Al¹¹⁺, 2p² ³P: a two-sided bound from the variance of an open-shell trial state

Electrons 1 and 2 move around a fixed nucleus of charge 13. Their distances from it are a and b, and from each other u, and ∇ acts on the coordinates of both. E is the lowest level with orbital angular momentum 1 and even parity whose spatial part is antisymmetric in 1 and 2. In units of 1/13 bohr and 169 hartree
  H = −∇²/2 + V, with V = −1/a − 1/b + 1/(13u).
The task is to bound E from both sides, without a basis set.

The configurations are |a − b| ≤ u ≤ a + b. The cosines of the triangle's angles at 1, 2 and the nucleus are c₁ = (a² + u² − b²)/(2au), c₂ = (b² + u² − a²)/(2bu) and c = (a² + b² − u²)/(2ab). The Cartesian coordinates x₁, y₁, x₂, y₂ are measured from the nucleus. States of this symmetry can be taken to be ψ = χ(F(a, b, u) + F(b, a, u)), where χ = x₁y₂ − y₁x₂. As ∇²χ = 0, ∇²(χf) = χΔf, where Δf = ∇²f + 2∇χ·∇f/χ. Then
  |∇a|² = 1, |∇b|² = 1, |∇u|² = 2, ∇a·∇b = 0, ∇a·∇u = c₁, ∇b·∇u = c₂, Δa = 4/a, Δb = 4/b, Δu = 8/u.
Hψ has the same form, with F replaced by VF − ΔF/2.

Let E₊ be the next level of this symmetry, or the start of its continuum if there is none. On these states (H − E)(H − E₊) ≥ 0, as no level lies between. For a trial state with ⟨H⟩ < E₊ and variance σ² = ⟨H²⟩ − ⟨H⟩², that gives
  ⟨H⟩ − σ²/(E₊ − ⟨H⟩) ≤ E ≤ ⟨H⟩ (Temple's inequality).
E₊ may be replaced by a proved lower bound that is still above ⟨H⟩, but not by a variational estimate, which is too high. So first bound E₊ from below.

Leaving out the repulsion can only lower each level. In what is left, K = −∇²/2 − 1/a − 1/b, the electrons move independently in hydrogen-like orbitals of energy −1/(2n²). Its lowest states of this symmetry are 2p², 2p3p, 2p4p and so on, so this alone gives E₊ ≥ −13/72 ≈ −0.181. From here on, proved bounds are rounded outwards at each step, starting from unrounded values. The final window comes from the printed bounds, as does its share of the binding energy, which is rounded up.

To keep part of the repulsion, use Bazley's projection. For orthonormal states |i⟩ and the matrix U with entries ⟨i|u|j⟩, Cauchy–Schwarz gives 1/u ≥ Σ|i⟩(U⁻¹)ᵢⱼ⟨j|. Take the N lowest states of K. Then H is above an operator that is K + U⁻¹/13 on their span, and K on the rest.
  state | level of K | its row of U, up to the diagonal
  2p² | −1/4 | 7.2188
  2p3p | −13/72 | −1.9405, 13.4667
E₊ is at least the smaller of the N × N matrix's second eigenvalue and the first level of K that is left out.
  N | second eigenvalue | first level left out
  2 | −0.175 | −0.157
With the exact U, N = 2 proves E₊ ≥ −0.175.

Now take F = P exp(−S), with S = αa + βb, where α < β, so that electron 1 is the outer one. Then
  VF − ΔF/2 = (WP + ∇S·∇P − ΔP/2) exp(−S), with W = V + ΔS/2 − |∇S|²/2 = (2α − 1)/a + (2β − 1)/b + 1/(13u) − α²/2 − β²/2.
The variance is the squared norm of (H − ⟨H⟩)ψ for a normalized ψ. Minimizing σ² itself can drift to the higher, more diffuse levels, where it is smaller. A large variational calculation, which is no part of the proof, puts E near e = −0.238 (computed), so minimize ⟨(H − e)²⟩ = σ² + (⟨H⟩ − e)² instead.
Each round shows how much of the variance lies in a few regions, which are set from that calculation, but chooses its term by scanning a fixed list of 38 terms for P. Any that push α too low or above 0.94β are set aside. The best of the rest, one of the next four and a few drawn at random are shortlisted and optimized more precisely, and the best of them is kept. The tables leave out near-ties with it. For each state that is kept, P is optimized again after S is rounded. These rounds are only computed, and the last state is then treated rigorously.

The outer orbital has no radial nodes, so start with S = 0.444a + 0.53b and P = 1.
Then ⟨H⟩ ≈ −0.237565 and σ² ≈ 1.7×10⁻⁵. Temple's correction is about 1.7×10⁻⁵/0.063 ≈ 2.7×10⁻⁴.

Round 1. Of six regions, which may overlap, those with the most variance are:
  region | probability | share of σ²
  u < 4 | 10% | 66%
  max(a, b) < 4 | 12% | 39%
  c > 0.6 | 10% | 66%
Some shortlisted terms have these values of ∇S·∇g − Δg/2:
  g = u/(20 + u): −4/(u(20 + u)) + αc₁/(20 + u) + βc₂/(20 + u) + 6/(20 + u)² − αuc₁/(20 + u)² − βuc₂/(20 + u)² − 2u/(20 + u)³
With all the parameters optimized again for each shortlisted term:
  term | its coefficient | ⟨(H − e)²⟩
  b(a² + b² − u²)/(10 + a + b)³ | −1.1 | 8.55×10⁻⁶
  u/(20 + u) | 0.34 | 1.03×10⁻⁶
  u/(10 + a + b)² | 3.0 | 2.98×10⁻⁶
Keep u/(20 + u). Rounded, S = 0.462a + 0.526b and P = 1 + 0.34u/(20 + u).
Then ⟨H⟩ ≈ −0.23760898 and σ² ≈ 8.8×10⁻⁷. Temple's correction is about 8.8×10⁻⁷/0.063 ≈ 1.4×10⁻⁵.

Round 2. Of six regions, which may overlap, those with the most variance are:
  region | probability | share of σ²
  u < 4 | 9% | 29%
  min(a, b) < 2 | 10% | 43%
  max(a, b) < 4 | 12% | 25%
Some shortlisted terms have these values of ∇S·∇g − Δg/2:
  g = 1/(10 + a + b): 2/(a(10 + a + b)²) + 2/(b(10 + a + b)²) − α/(10 + a + b)² − β/(10 + a + b)² − 2/(10 + a + b)³
  g = b/(10 + a + b): −2/(b(10 + a + b)) + β/(10 + a + b) + 3/(10 + a + b)² + 2b/(a(10 + a + b)²) − αb/(10 + a + b)² − βb/(10 + a + b)² − 2b/(10 + a + b)³
  g = b/(10 + a + b)²: −2/(b(10 + a + b)²) + β/(10 + a + b)² + 6/(10 + a + b)³ + 4b/(a(10 + a + b)³) − 2αb/(10 + a + b)³ − 2βb/(10 + a + b)³ − 6b/(10 + a + b)⁴
  g = b²/(10 + a + b)²: −5/(10 + a + b)² + 2βb/(10 + a + b)² + 4b²/(a(10 + a + b)³) + 8b/(10 + a + b)³ − 2αb²/(10 + a + b)³ − 2βb²/(10 + a + b)³ − 6b²/(10 + a + b)⁴
With all the parameters optimized again for each shortlisted term:
  term | its coefficient | ⟨(H − e)²⟩
  1/(10 + a + b) | 1.4 | 6.18×10⁻⁷
  b/(10 + a + b) | −0.25 | 5.77×10⁻⁷
  b/(10 + a + b)² | −2.9 | 6.50×10⁻⁷
  b²/(10 + a + b)² | no gain (meaning under about 1%)
Keep b/(10 + a + b). Rounded, S = 0.462a + 0.517b and P = 1 + 0.32u/(20 + u) − 0.25b/(10 + a + b).
Then ⟨H⟩ ≈ −0.23761146 and σ² ≈ 4.3×10⁻⁷. Temple's correction is about 4.3×10⁻⁷/0.063 ≈ 6.8×10⁻⁶.

Round 3. Of six regions, which may overlap, those with the most variance are:
  region | probability | share of σ²
  u < 4 | 9% | 30%
  min(a, b) < 2 | 10% | 49%
  c > 0.6 | 10% | 46%
Some shortlisted terms have these values of ∇S·∇g − Δg/2:
  g = a²: 2αa − 5
  g = 1/(10 + a + b)²: 4/(a(10 + a + b)³) + 4/(b(10 + a + b)³) − 2α/(10 + a + b)³ − 2β/(10 + a + b)³ − 6/(10 + a + b)⁴
  g = b: β − 2/b
With all the parameters optimized again for each shortlisted term:
  term | its coefficient | ⟨(H − e)²⟩
  a² | no gain
  (a² + b² − u²)/(10 + a + b)³ | 0.94 | 4.57×10⁻⁷
  u/(10 + a + b)² | −0.60 | 5.26×10⁻⁷
  1/(10 + a + b)² | −12 | 5.41×10⁻⁷
  b | −0.015 | 5.46×10⁻⁷
Keep (a² + b² − u²)/(10 + a + b)³. Rounded, S = 0.465a + 0.516b and P = 1 + 0.37u/(20 + u) − 0.25b/(10 + a + b) + (a² + b² − u²)/(10 + a + b)³.
Then ⟨H⟩ ≈ −0.23761146 and σ² ≈ 3.1×10⁻⁷. Temple's correction is about 3.1×10⁻⁷/0.063 ≈ 4.9×10⁻⁶.

Round 4. Of six regions, which may overlap, those with the most variance are:
  region | probability | share of σ²
  u < 4 | 9% | 22%
  min(a, b) < 2 | 10% | 35%
  c > 0.6 | 10% | 38%
Some shortlisted terms have these values of ∇S·∇g − Δg/2:
  g = bu: −4b/u − 2u/b − c₂ + βu + αbc₁ + βbc₂
  g = au: −4a/u − 2u/a − c₁ + αu + αac₁ + βac₂
  g = u³: −18u + 3αu²c₁ + 3βu²c₂
With all the parameters optimized again for each shortlisted term:
  term | its coefficient | ⟨(H − e)²⟩
  bu | 0.00028 | 3.87×10⁻⁷
  au | 0.00015 | 4.33×10⁻⁷
  u³ | 0.0000032 | 4.28×10⁻⁷
  b | −0.016 | 4.23×10⁻⁷
Keep bu. Rounded, S = 0.465a + 0.52b and P = 1 + 0.35u/(20 + u) − 0.18b/(10 + a + b) + (a² + b² − u²)/(10 + a + b)³ + 0.00024bu.
Then ⟨H⟩ ≈ −0.23761168 and σ² ≈ 2.4×10⁻⁷. Temple's correction is about 2.4×10⁻⁷/0.063 ≈ 3.8×10⁻⁶.

Round 5. Of six regions, which may overlap, those with the most variance are:
  region | probability | share of σ²
  u < 4 | 9% | 25%
  min(a, b) < 2 | 10% | 35%
  c > 0.6 | 10% | 45%
Some shortlisted terms have these values of ∇S·∇g − Δg/2:
  g = u²: −10 + 2αuc₁ + 2βuc₂
  g = au²: −10a − 2u²/a − 2uc₁ + αu² + 2αauc₁ + 2βauc₂
With all the parameters optimized again for each shortlisted term:
  term | its coefficient | ⟨(H − e)²⟩
  u² | −0.00016 | 3.64×10⁻⁷
  au² | −0.000013 | 3.59×10⁻⁷
  ab/(10 + a + b) | no gain
  au | −0.00074 | 2.83×10⁻⁷
  b | 0.017 | 3.83×10⁻⁷
  1/(10 + a + b)² | no gain
Keep au. Rounded, S = 0.457a + 0.53b and P = 1 + 0.33u/(20 + u) − 0.1b/(10 + a + b) + 0.7(a² + b² − u²)/(10 + a + b)³ + 0.00106bu − 0.00073au.
Then ⟨H⟩ ≈ −0.23761176 and σ² ≈ 1.3×10⁻⁷. Temple's correction is about 1.3×10⁻⁷/0.063 ≈ 2.1×10⁻⁶.

Round 6. Of six regions, which may overlap, those with the most variance are:
  region | probability | share of σ²
  u < 4 | 9% | 28%
  min(a, b) < 2 | 10% | 38%
  c > 0.6 | 10% | 41%
Some shortlisted terms have these values of ∇S·∇g − Δg/2:
  g = a²b: −2a²/b − 5b + 2αab + βa²
  g = a⁴: 4αa³ − 14a²
With all the parameters optimized again for each shortlisted term:
  term | its coefficient | ⟨(H − e)²⟩
  1/(10 + a + b) | 2.3 | 2.44×10⁻⁷
  a²b | no gain
  a⁴ | 0.00000087 | 2.58×10⁻⁷
  ab/(10 + a + b) | 0.025 | 2.30×10⁻⁷
Keep ab/(10 + a + b). Rounded, S = 0.45a + 0.548b and P = 1 + 0.34u/(20 + u) − 0.04b/(10 + a + b) + 0.7(a² + b² − u²)/(10 + a + b)³ + 0.00124bu − 0.00086au + 0.028ab/(10 + a + b).
Then ⟨H⟩ ≈ −0.237611953 and σ² ≈ 8.2×10⁻⁸. Temple's correction is about 8.2×10⁻⁸/0.063 ≈ 1.3×10⁻⁶.
In one more round, the best usable term cuts ⟨(H − e)²⟩ by less than the 8% required after round 5, so stop here.

For the last state kept, quadrature with rigorous error bounds gives ⟨H⟩ ≈ −0.237611953 and σ² ≤ 8.20×10⁻⁸. Temple's correction is at most 8.20×10⁻⁸/0.0626 ≤ 1.31×10⁻⁶, which proves −0.23761327 ≤ E ≤ −0.23761195.

The window is 1.3×10⁻⁶ wide, at most 1.2×10⁻⁵ of the binding energy below the continuum for this symmetry at −0.125. For comparison, the large variational calculation gives E ≈ −0.237612 (computed).